Temple and Schur bounds for Fe₃Ni as a sulfide-bridged cubane

Sites 1, 2 are Fe³⁺ (s = 5/2); site 3 is Ni²⁺ (s = 1); site 4 is Fe²⁺ (s = 2). H = Σ J Sᵢ·Sⱼ over 6 bonds (model values, cm⁻¹):
J = 400 on 1–2
J = 280 on 1–4
J = 220 on 2–4
J = 150 on 1–3, 2–3, 3–4
Bound E(S), the lowest energy of total spin S, and find the ground state's spin.

Bounds are rounded outwards (lower ones down, upper ones up), and the terms of Schur's sum are rounded up. Errors and differences come from the printed numbers.

With S(…) summing spins, H is H₀ = 400 S₁·S₂ + 220 S(1,2)·S₄ + 150 S(1,2,4)·S₃ plus V = 60 S₁·S₄. If S(1,2) and S(1,2,4) have spins a and b, H₀ has Kambe's levels ε = 90 a(a+1) + 35 b(b+1) + 75 S(S+1) − 4310. Also 60 S₁·S₄ ≥ −60×2×(5/2 + 1) = −420.

By Weyl, a sector's nth level is at least its nth ε − 420; ρ is this bound for n = 2. Its first Kambe state has ⟨H⟩ = η ≥ E, where each bond of V adds J × projection factors × the dot product of the groups it joins. V's squared elements w to other states follow from 6j symbols, and only nonzero ones are listed. Temple gives E ≥ η − Σw/(ρ − η) if η < ρ. The Schur complement gives E ≥ L if L < ρ and Σ w/(ε − 420 − L) ≤ η − L.

S = 0, 3 multiplets: (a, b) = (1, 1) at ε = −4060, (2, 1) at −3700, (3, 1) at −3160.
  η = −4060 + 60×(1/2)×(−3) = −4150, and ρ = −4120.
  To (2, 1) at −3700: w = 60²×24/5 = 17280
  Temple: E ≥ −4150 − 17280/30 ≥ −4726.0, worse than Weyl's −4480.
  Schur: L = −4267.4 works, as 17280/147.4 ≤ 117.24 ≤ 117.4.

S = 1, 9 multiplets: (a, b) = (0, 2) at ε = −3950, (1, 1) at −3910, (1, 2) at −3770, (2, 0) at −3620, …
  η = −3950 + 0 = −3950, and ρ = −4330.
  To (1, 2) at −3770: w = 60²×35/2 = 63000
  Temple fails, as η ≥ ρ.
  Schur: L = −4348.3 works, as 63000/158.3 ≤ 397.98 ≤ 398.3.

S = 2, 13 multiplets: (a, b) = (0, 2) at ε = −3650, (1, 1) at −3610, (1, 2) at −3470, (1, 3) at −3260, …
  η = −3650 + 0 = −3650, and ρ = −4030.
  To (1, 2) at −3470: w = 60²×35/2 = 63000
  Temple fails, as η ≥ ρ.
  Schur: L = −4048.3 works, as 63000/158.3 ≤ 397.98 ≤ 398.3.

Diagonalization certifies −4201.00 ≤ E(0) ≤ −4200.99. Errors from that upper end, relative to η − E ≈ −4150 + 4200.99 = 50.99, with Schur and Ritz keeping the lowest Kambe states exactly:
  Weyl: ≥ −4480 (547%)
  Temple: ≥ −4726.0 (1030%)
  1 state: ≥ −4267.4 (130%), ≤ −4150 (100%)
  2 states: ≥ −4201.46 (0.92%), ≤ −4199.4 (3.1%)

For other spins Weyl gives E(3) ≥ −3620 from (0, 2), E(4) ≥ −2630 from (1, 3), E(5) ≥ −1240 from (2, 4), and no less for the rest. That leaves S = 0 and 1 open. With every sector diagonalized, E(0) ≤ −4200.99 and any other spin has E ≥ −4161.3, so 0 is lowest, by at least 39.69 cm⁻¹.